An image state above a dielectric film

A film of thickness d = 20 and permittivity 1.5 lies on a metal, so v = 0.05/z + 0.24Σ (−0.2)ⁿ⁻¹/(z + 20n) over n ≥ 1. In atomic units H = −½ d²/dz² + V on the continuum z > 0, with a hard wall at 0 and V = −v. Enclose E, the lowest level.

Bounds are rounded outwards (lower ones down, upper ones up), and coefficients so as to raise the parabola. Gaps and percentages come from the printed numbers.

Near 0, v ≈ 0.05/z + 0.01094, and far out v ≈ 0.25/z − (10/3)/z². Since V ≥ −0.25/z, the Coulomb level with no nodes, n = 1, gives E ≥ −0.25²/(2·1²) = −1/32. V is concave in z², so it lies below the parabola −0.01011 + 0.000005823z² that touches at z = 21. Its frequency is ω = √0.000011646, so E ≤ −0.01011 + 1.5ω ≤ −0.00499.

The positive function ψ = z (z + 18)^(1.188) exp(−0.116z) has
  Hψ/ψ = V − 0.006728 + 0.05/z + 0.203808/(z + 18) − 0.111672/(z + 18)².
Interval arithmetic shows that this exceeds −0.00678 everywhere, so by Barta's theorem E does too.
Some values, each from the unrounded v:
z | z·v | V | parabola | Hψ/ψ
0.5 | 0.0553 | −0.111 | −0.0101 | −0.00670
2 | 0.0698 | −0.0349 | −0.0101 | −0.00672
4 | 0.0862 | −0.0215 | −0.0100 | −0.00673
9 | 0.117 | −0.0130 | −0.00964 | −0.00675
10 | 0.122 | −0.0122 | −0.00953 | −0.00675
20 | 0.156 | −0.00780 | −0.00778 | −0.00675
30 | 0.176 | −0.00587 | −0.00487 | −0.00674
40 | 0.189 | −0.00473 | −7.93e-4 | −0.00673
90 | 0.218 | −0.00242 | 0.0371 | −0.00672

Temple's E ≥ ⟨H⟩ − variance/(ρ − ⟨H⟩) needs a floor ρ under all but one level. Counting nodes in a staircase below V gives ρ = −0.00304. The trial φ = z (1 + 0.06z)exp(−0.11z) has Hφ = z (0.00415 − 0.000363z)exp(−0.11z) + (V + 0.05/z)φ, so ⟨H⟩ ≈ 0.003160 − 0.009902 = −0.006742, the first term being kinetic, with variance 9.25e-9. Subtracting 9.25e-9/0.00370 gives E ≥ −0.006745.

Lehmann's and Ritz's bounds from z (1 + (α − 0.05)z)exp(−αz), with a geometric sequence of α chosen afresh in each row. The moments (uncertified) are Ritz's, and the variance is that of the mixture with the highest Temple bound. Gaps are relative to the binding at the best upper bound.
functions | first α | ratio | ⟨z⟩ | ⟨v⟩ | variance | lower | upper | gap/binding | seconds, given the α
1 | 0.11 | – | 18.0 | 0.00990 | 9.3e-9 | −0.0067450 | −0.0067424 | 3.9e-4 | 0.01
2 | 0.089 | 1.2 | 17.7 | 0.0100 | 2.3e-9 | −0.00674448 | −0.00674424 | 3.6e-5 | 0.01
3 | 0.089 | 1.3 | 17.6 | 0.0100 | 1.2e-11 | −0.0067444238 | −0.0067444226 | 1.8e-7 | 0.02

So −0.0067444238 ≤ E ≤ −0.0067444226. Half of the variance comes from z < 29 with one function, and from z < 55 with 3. Relative to the binding energy, the earlier lower bounds fall short of the best upper one by 363% (Coulomb) and 0.53% (Barta). The state is bound by about 184 meV, 0.93 nm above the wall on average.

Varying d:
d | parabola | lower | upper
7 | −0.00781 | −0.0112072 | −0.0112071
14 | −0.00589 | −0.0080762 | −0.0080761
20 | −0.00499 | −0.0067445 | −0.0067444
28 | −0.00421 | −0.0056660 | −0.0056659
56 | −0.00291 | −0.0039513 | −0.0039512